The Be–As spin correlation in quartet BeAs from density matrices under an energy cap

BeAs has a bond of 2.18 Å, with z pointing from Be to As. Ĥ is the Coulomb Hamiltonian of 7 electrons (30 more are frozen) in 8 orbitals: 8σ² 9σ² 4π² 10σ¹ of Hartree–Fock (ROHF) in cc-pVTZ, and the 3 virtual combinations closest to the ANO-RCC-MB space. Its rounded integrals define a finite-basis problem, not the continuum one. Energies are in mEh, with totals counted from E(ROHF) = −2248.836 Eh. The spin-averaged Fock levels are 8σ −716 (81% on As), 9σ −376 (78% on As), 4π −160 (92% on As), 10σ −115 (96% on Be), 5π 129 (92% on Be) and 11σ 322 (62% on Be). Percentages are uncertified weights of orbitals on atoms and, below, of vectors in excitations i → a of the ROHF determinant (only the largest are listed).

ψ is the lowest of 352 ⁴A₂ states (in C₂v), and A is the Be–As spin correlation, the scalar product of the valence spins on the two atoms. Operators are projected on these states. Atomic orbitals are the valence ANO-RCC-MB functions, projected on the active orbitals and Löwdin-orthogonalized. Enclose ⟨A⟩ in ψ by semidefinite programs over the 352 elements of the spin-averaged one- and two-electron density matrices, given the electron number N, the spin S and an upper bound U on the energy. Only the mean of S² is imposed, which is weaker than working in the state of largest S_z. Bounds are rounded outwards. Widths are taken from the printed bounds; other table entries, intermediate steps and diagnostics use unrounded values.

On the ⁴A₂ states, verified factorizations give A₋ = −1.5 ≤ A ≤ A₊ = 0.5. Every state has ⟨O†O⟩ ≥ 0 for O ~ aa (D), a†a† (Q) and a†a (G), and ⟨O†O + OO†⟩ ≥ 0 for aaa (T1) and a†aa (T2). For O ~ a†a that keep its spin and spatial symmetry, the eigenstate ψ also obeys 8 Brillouin equations ⟨[Ĥ, O]⟩ = 0 (B) and, being the lowest, stability, ⟨[O†, [Ĥ, O]]⟩ ≥ 0 (St). So ⟨A⟩ lies between the extremes of A over all density matrices that pass these tests and have ⟨Ĥ⟩ ≤ U; no gap is needed. With U = −25.92, from full CI, verified dual solutions give these intervals, whose widths are in units of 0.0638, the distance from ROHF's 0.1422 to the uncertified true 0.0784:
conditions | largest block | seconds | energy ≥ | ⟨A⟩ | width
D and occupations ≤ 2 | 16 | 0.41 | −1282 | [−4.51, 3.76] | 130
DQ | 16 | 0.66 | −556 | [−2.40, 3.75] | 96
DQG | 24 | 1.1 | −43 | [−0.34, 0.32] | 10
DQG + B | 24 | 1.0 | −43 | [−0.33, 0.31] | 10
DQG + T1 + T2 | 160 | 25 | −29.9 | [−0.07, 0.17] | 3.8
DQG + T1 + T2 + B | 160 | 24 | −29.9 | [−0.07, 0.17] | 3.8

B removes 3.0% of the DQG width. It cannot raise the energy bound, since the relaxed set is closed under orbital rotations. T1 and T2 take the distance from that bound to U from 17.08 to 3.98, for which a square-root law predicts a width of 0.66×√(3.98/17.08) ≈ 0.32; it is 0.24. Keeping occupations between 0 and 2, DQG + B gives [−1.23, 0.50] without D, [−0.79, 0.49] without Q and [−2.32, 3.74] without G.

On states of this N and S, with the squares O†O sorted by O's spin, the DQG certificates read, with rounded multipliers, A + 0.34 ⪰ 0.0136(U − Ĥ) + squares, whose mean in ψ includes 50% from singlet G, 21% from triplet G and 13% from singlet Q; and 0.32 − A ⪰ 0.00864(U − Ĥ) + squares, whose mean in ψ includes 45% from singlet G, 33% from triplet G and 8.8% from singlet Q. DQG's extreme one-electron density matrices (uncertified) differ most in:
element | at the minimum | in ψ | at the maximum
9σ | 1.719 | 1.946 | 1.887
8σ–10σ | −0.027 | 0.007 | 0.028
5π (one orbital) | 0.098 | 0.026 | 0.045
4π (one orbital) | 1.051 | 0.998 | 1.001
The minimum has |⟨[Ĥ, O]⟩| = 34 for the rotation of 8σ into 11σ, and a violated doublet T2 condition, led by a†(10σ) a(10σ) a(9σ). The maximum has |⟨[Ĥ, O]⟩| = 31 for the rotation of 8σ into 11σ, and a violated doublet T2 condition, led by a†(10σ) a(4π) a(9σ).

Looser caps give these intervals, beside the extremes over genuine states under the same cap:
cap U | all ⁴A₂ states (uncertified) | DQG | DQG + B | DQG + B + St
none | – | [−3.38, 0.94] | [−3.38, 0.94] | [−3.38, 0.94]
0 (ROHF) | [−0.21, 0.29] | [−0.65, 0.48] | [−0.64, 0.47] | [−0.64, 0.47]
−24.9 (CISD) | [0.03, 0.13] | [−0.36, 0.33] | [−0.35, 0.32] | [−0.35, 0.32]
−25.92 (full CI) | [0.0739, 0.0828] | [−0.34, 0.32] | [−0.33, 0.31] | [−0.33, 0.31]

Every interval contains the ROHF value, 0.142, so the direction of the correlation shift is not decided. The sign of ⟨A⟩ is left open.